8 + 5 unequal charges on the sphere S² with the logarithmic repulsion −ln r

13 classical particles lie on the unit sphere in ℝ³: 8 of kind A with charge q = 1 and 5 of kind B with charge q = 2. A pair at chord distance r has the energy qq′ times −ln r. Enclose the lowest total energy E₀.

Bounds are rounded outwards (lower ones down, upper ones up). Unless stated otherwise, gaps come from the printed bounds, and shares of the gap are rounded so that they add up.

With t = x·y = 1 − r²/2, two unit charges have f(t) = −½ ln(2 − 2t). The zonal polynomials of S² are P₁ = t, P₂ = (3t² − 1)/2, P₃ = (5t³ − 3t)/2, P₄ = (35t⁴ − 30t² + 3)/8, … By the addition theorem, Σ_ij z_i z_j P_k(t_ij) ≥ 0 for any weights z.

First take z = q. Then any h = Σ c_k P_k ≤ f with c₁, c₂, … ≥ 0 gives E₀ ≥ [324c₀ − 28h(1)]/2, as Σq = 18 and Σq² = 28. That is the Delsarte–Yudin problem for M = 81/7 ≈ 11.571 equal particles. If their low multipoles vanished, a particle's partners would have Σ t^j = M⟨t^j⟩ − 1, with the uniform average ⟨t^j⟩, that is −1, 2.8571, −1, 1.3143, −1, … The best h of degree m touches f at the nodes t of their Gauss or Radau rule, with weights w, and proves 14 Σ w f. The table uses the unrounded t and w.
m | t (w) | f(t) | lower bound
1 | −0.095 (10.57) | −0.3918 | −57.99
2 | −1 (2.56), 0.194 (8.02) | −0.6931, −0.2387 | −51.59
3 | −0.645 (4.9), 0.380 (5.67) | −0.5953, −0.1072 | −49.343
4 | −1 (0.93), −0.463 (4.74), 0.432 (4.91) | −0.6931, −0.5368, −0.06367 | −48.977

A single h touches f at the same t for all pairs, whatever their charges. Instead give pairs of the kinds a and b their own h_ab = c_ab + Σ G_k[a, b] P_k ≤ f. If the matrices G_k are positive semidefinite, each multipole term T_k = ½ Σ_ij q_i q_j G_k[a_i, a_j] P_k(t_ij) is nonnegative, and E is a constant plus Σ_pairs qq′(f − h_ab) + Σ T_k. A certificate of degree 4, checked in interval arithmetic, is
h_AA = −0.231678 + 0.65264 P₁ + 0.27168 P₂ + 0.11992 P₃ + 0.03941 P₄
h_AB = −0.240058 + 0.62245 P₁ + 0.23376 P₂ + 0.08446 P₃ + 0.02006 P₄
h_BB = −0.250938 + 0.59366 P₁ + 0.20114 P₂ + 0.05991 P₃ + 0.01022 P₄
The G_k pass an exact positivity test, with determinants 2.3×10⁻⁶, 2.0×10⁻⁶, 5.1×10⁻⁵, 3.7×10⁻⁷. The constant is qq′c_ab for each pair, less ½q² Σ_k G_k[a, a] for each particle:
E₀ ≥ 28 × (−0.231678) + 80 × (−0.240058) + 40 × (−0.250938) − 4 × 1.08365 − 10 × 0.86493 = −48.713044.

Semidefinite programs give the best certificates. The middle columns are the dual optimum's nearest shell with at least 0.05 partners, as t (partners), and are uncertified.
degree | A around A | A around B | B around B | lower bound | seconds
1 | −0.024 (7) | −0.088 (8) | −0.156 (4) | −57.92 | 0.04
2 | 0.296 (5.85) | 0.201 (5.56) | 0.097 (3.37) | −51.48 | 0.07
4 | 0.609 (3.05) | 0.432 (3.57) | 0.247 (2.41) | −48.711 | 0.1
5 | 0.63 (2.68) | 0.444 (3.56) | 0.242 (2.38) | −48.6404 | 0.2
6 | 0.624 (2.29) | 0.456 (3.94) | 0.259 (1.85) | −48.6137 | 0.2
10 | 0.622 (2.59) | 0.458 (3.53) | 0.277 (2.05) | −48.6036 | 0.3
18 | 0.622 (2.53) | 0.458 (3.6) | 0.277 (1.99) | −48.6035 | 0.8

The best of 800 numerical descents (point group Cs) has its nearest pairs in these ranges (up to four in a row).
pairs | t (partners) | energy of all such pairs
A around A | 0.69 to 0.62 (2.5), 0.56 to 0.54 (0.75), 0.1 to 0.05 (0.75), −0.04 to −0.15 (1.75) | −4.7882
A around B | 0.52 to 0.41 (2.2), 0.34 (0.4), −0.18 (0.4), −0.26 to −0.3 (1) | −31.2432
B around B | 0.3 to 0.22 (2.8), −0.56 (0.4), −0.77 (0.8) | −12.5403
So −48.6035 ≤ E₀ ≤ −48.5717. Relative to the correlation energy (the 19.99 saved over random positions), the gap is 2.0% with a single h of degree 4, and with matrices 47% at degree 1, 15% at 2, 0.70% at 4, 0.34% at 5, 0.21% at 6, 0.16% at 10 and 0.16% at 18.

From unrounded values, the last gap comes from f − h on AA pairs (20%), f − h on AB pairs (19%), T₆ (11%), T₅ (10%) and other terms, each no larger (40% in all). In the degree-18 certificate, the top eigenvectors of G₁, G₂, …, times the charges, weight a B 1.88, 1.65, 1.29, 0.79, 0.1 times as much as an A, against the charge ratio 2.